How much frustration a ferromagnet on a modulated diamond lattice survives, J = (J₁, −1)

Spins 1/2 sit on an infinite diamond lattice with a periodic pattern of couplings. Its 3D cell has eight sites (A1 to A8), and A7(0,−1,0) is A7 shifted by (0,−1,0) cells. Each cell's 16 bonds form two symmetry classes:
class 1, J₁ > 0: A1–A3, A2–A4, A5–A8, A6–A7 (making dimers)
class 2, J₂ = −1: A1–A2, A1–A7(0,−1,0), A1–A8(−1,0,0), A2–A5, A2–A6(0,0,1), A3–A4(−1,0,0), A3–A5(−1,0,−1), A3–A6, A4–A7, A4–A8(0,1,0), A5–A7(0,−1,1), A6–A8(−1,1,−1) (making a connected net)
H = Σ J Sᵢ·Sⱼ counts each bond once, with ħ = 1. Bound J₁*, the largest J₁ at which the fully polarized state is a ground state.

Bounds are rounded outwards (lower ones down, upper ones up). Gaps and percentages come from the printed bounds.

Let p₁, p₂ average the singlet projector Π = 1/4 − S·S by class. A cell's energy exceeds the polarized state's by −4J₁p₁ + 12p₂. Three spins obey aΠ₁₂ + bΠ₂₃ ≥ Π₁₃/(1/a + 1/b) for a, b > 0, like conductances in series. The path A1–A8(−1,0,0)–A4(−1,−1,0)–A7(−1,−1,0)–A5(−1,0,−1)–A3 spans a class-1 bond. Sharing each ferromagnetic coupling among that path's symmetry copies gives 3/5 to each of its five class-2 bonds. So J₁* ≥ 1/(5 × 5/3) = 3/25.

To test magnons of long wavelength, tilt the spins by small angles proportional to u = 0, 0, 0, 3, 1, 0, 3, 1 on A1, A2, A3, A4, A5, A6, A7, A8, growing by 2, 2 and 0 per cell along the axes. A bond's Π is then proportional to (Δu)², and by class Σ(Δu)² is 2 × 3² = 18 and 6 × 1² = 6. So J₁* ≤ 6/18 = 1/3 < 0.334.

A search for compact bound states of two, three or four magnons found none that beats one magnon.

Spread the coefficients of −4J₁p₁ + 12p₂ over a cluster to make an operator W, perhaps with added terms whose weights cancel over equivalent places. If W ≥ 0, then summing its symmetry copies shows that no state lies below the polarized one, so J₁* ≥ J₁. Here are five of 20 clusters tried with tuned weights, each the best trade-off of bound and simplicity in its size range, except III, picked as a weaker contrast:
I, a hexagon: A1, A2, A5, A8, A4(0,−1,0), A7(0,−1,0)
II, A1 with three of its four neighbours and six further sites: A1, A2, A7(0,−1,0), A8(−1,0,0), A5, A4(0,−1,0), A6(0,−1,1), A8, A2(0,−1,0), A7(0,−1,1)
III, a class-2 bond with its six neighbours and four further sites: A1, A2, A3, A4, A5, A8(−1,0,0), A6(0,0,1), A7(0,−1,0), A3(1,0,0), A4(−1,0,0), A5(0,0,−1), A8(−1,1,0)
IV, A1 with three of its four neighbours and nine further sites: A1, A2, A7(0,−1,0), A8(−1,0,0), A5(0,0,−1), A6(0,0,1), A4(−1,−1,0), A5, A4(0,−1,0), A6(0,−1,1), A8, A2(0,−1,0), A7(0,−1,1)
V, a hexagon with six of its twelve neighbours and two further sites: A1, A2, A4, A7, A6, A3, A1(0,1,0), A2(0,0,−1), A3(1,0,0), A4(−1,0,0), A6(0,0,1), A7(0,−1,0), A5(0,0,−1), A8(−1,1,0)
The table has the best J₁ at which a search by Newton's method certified each, to 0.001, with the number of free weights in brackets.
cluster | sites | equal weights | tuned weights | added pair terms | added four-site terms | gap relative to 0.334 | seconds
I | 6 | 0.119 | 0.119 (2) | 0.119 (3) | none free | 64% | 0.1
II | 10 | 0.142 | 0.150 (2) | 0.234 (7) | 0.248 (28) | 26% | 2
III | 12 | 0.090 | 0.119 (5) | 0.266 (21) | not run | 20% | 6
IV | 13 | 0.107 | 0.150 (3) | 0.239 (13) | not run | 28% | 15
V | 14 | 0.187 | 0.195 (2) | 0.236 (6) | not run | 29% | 8

At J₁ = 0.19, number the sites of V from 1 to 14 and share out these weights evenly:
Π, class 1, total −0.76: −0.76 over 1–6, 2–3, 4–5
Π, class 2, total 12: 1.7 over 1–2, 3–4, 5–6; 5.2 over 1–12, 2–11, 3–9, 4–7, 5–8, 6–10; 5.1 over 7–14, 8–13, 9–13, 10–14, 11–14, 12–13
Interval Cholesky factorization proves W ≥ 0.0060 outside the polarized multiplet, where it vanishes, so J₁* ≥ 0.19. The table's 0.195 comes from a separate certificate at that J₁, with the weights tuned to seven decimals.

The best lower bound is the table's entry for III with added pair terms, whose certificate isn't printed. So 0.266 ≤ J₁* ≤ 0.334. Cluster III closes 68% of the distance from 0.12 to 0.334. No state tried beats the single magnon's 0.334, but the bounds leave room for one.